Zero-point energy of ⁸⁵Rb¹⁴N from local energies

The ³Σ⁻ state of ⁸⁵Rb¹⁴N, not rotating and with electron spin ignored, is modelled in cm⁻¹ on the whole line by

H = −2.37 d²/dx² + V, V = 6500y² + 200y⁴, y = 1 − e⁻ˣ < 1.

Here x = 1.3(r − 2.775) for a bond length r in Å, and the reduced mass 12.021 u gives the kinetic coefficient K = 2.37. V was fitted to B3LYP/def2-TZVPP energies from 2.42 to 3.47 Å (rms error 1 cm⁻¹ about its unrounded minimum) and made to keep a single well outside that range; the rounded numbers define H.

Enclose the lowest eigenvalue E₀, and test the spectroscopic formulas for ⁸⁵Rb¹⁴N against it. All claims are about this model, not about experiment.

Bounds, including any figure marked "at least", are rounded outwards (lower ones down, upper ones up). Slacks and percentages come from the printed numbers.

Expanding, V = 6500(x² − x³ + 0.6141x⁴ + …). Perturbation theory then gives levels Y₀₀ + ωₑ(v + ½) − ωₑxₑ(v + ½)², with ωₑ = 2√(2.37·6500) = 248.233761, ωₑxₑ = 2.260615 and Dunham's constant Y₀₀ = 0.027346.

A Morse curve D(y − η)² has levels (2v + 1)√(KD)(1 − η) − K(v + ½)². With D = 6504 and η = 0, V minus that curve is about −4y² + 200y⁴, which is at least −0.021 (lowest at y = −0.100). So

E₀ ≥ √(2.37·6504) − 2.37/4 − 0.021 ≥ 123.541.

For A = d/dx + W(y), H = K A†A + U with U = V − KW² + K(1 − y)dW/dy, so E₀ ≥ min U. A linear W repeats the Morse comparison. A term wy² in W keeps U bounded below for |w| < √(200/2.37) = 9.19. Take

W = −0.5 + 52.385y,
U ≈ 123.56 − 3.726y² + 200y⁴.

U has minima 123.5426 at y = −0.097 and 123.5426 at y = 0.097, so E₀ ≥ 123.542. That is no real gain over the Morse bound. It is still 0.037 under the best upper bound below, 123.5786680. In an uncertified grid solution the discarded K⟨A†A⟩ accounts for 3.1×10⁻⁵ cm⁻¹, and the rest is the mean of U above the bound.

From above, take φ = exp(−51.9x − 52.4e⁻ˣ). Integrating by parts, 104.8⟨yⁿ⁺¹⟩ = (1 − n)⟨yⁿ⟩ + n⟨yⁿ⁻¹⟩, so ⟨y⟩ = 0.009542, ⟨y²⟩ = 0.00954198473, ⟨y³⟩ = 9.105×10⁻⁵ and ⟨y⁴⟩ = 0.000271411. The kinetic energy is 2.37·51.9/2, and

E₀ ≤ ⟨H⟩ ≈ 61.5015000 + 62.0229008 + 0.0542822, at most 123.578683.

The local energy Hφ/φ ≈ 123.596 − 7.451y² + 200y⁴ has variance σ² = 0.012733. Also V ≥ 6500y², which puts E₁ above 367. Temple's inequality, E₀ ≥ ⟨H⟩ − σ²/(E₁ − ⟨H⟩), then lowers ⟨H⟩ by 0.012733/(367 − 123.578683) ≈ 0.0000523, to E₀ ≥ 123.578630.

Now multiply φ by a polynomial F(y). Any positive ψ gives Barta's bound E₀ ≥ min Hψ/ψ, which is the factorization with W = −ψ′/ψ; a linear program chooses F for it. Temple's bound uses the F of lowest energy (Ritz's). Each slack is the distance below 123.5786680, relative to the anharmonic shift |E₀ − ωₑ/2| = 0.538.

degree ≤ | Barta | slack | Temple | slack | Ritz (upper) | time
0 | 123.526 | 9.8% | 123.578630 | 0.0071% | 123.578683 | 100 ms
2 | 123.541 | 7.0% | 123.578640 | 0.0052% | 123.5786762 | 400 ms
4 | 123.542 | 6.8% | 123.5786668 | 0.00022% | 123.5786683 | 500 ms
6 | 123.57769 | 0.18% | 123.5786679 | 1.9×10⁻⁵% | 123.5786680 | 700 ms
8 | 123.578638 | 0.0056% | 123.5786679 | 1.9×10⁻⁵% | 123.5786680 | 1.3 s

Barta's certificate for degree ≤ 6 is F = 1 + 0.000296y + 0.00375y² + 0.0074y³ − 0.197y⁴ − 0.146y⁵. Its local energy dips to 123.577782 at y = −0.193, 123.577699 at y = −0.013 and 123.577694 at y = 0.148, while φ has an rms width of 0.097 in y. Sturm's theorem shows that neither F nor (H − 123.57769)(Fφ)/φ has a root with y ≤ 1.

Barta's bound passes Temple's for φ alone at degree 8. For ⁸⁵Rb¹⁴N the best enclosure is 123.5786679 ≤ E₀ ≤ 123.5786680 cm⁻¹. Hence ωₑ/2 = 124.117 is too high by at least 0.53, ωₑ/2 − ωₑxₑ/4 = 123.5517 is too low by at least 0.026 and ωₑ/2 − ωₑxₑ/4 + Y₀₀ = 123.579073 is too high by at least 0.00040.

Gaps and ratios use the printed bounds unless stated. Intermediate decimals and uncertified values are each rounded from full precision. The final lower bound is the table's at degree 6, and the worked certificates are lower rungs.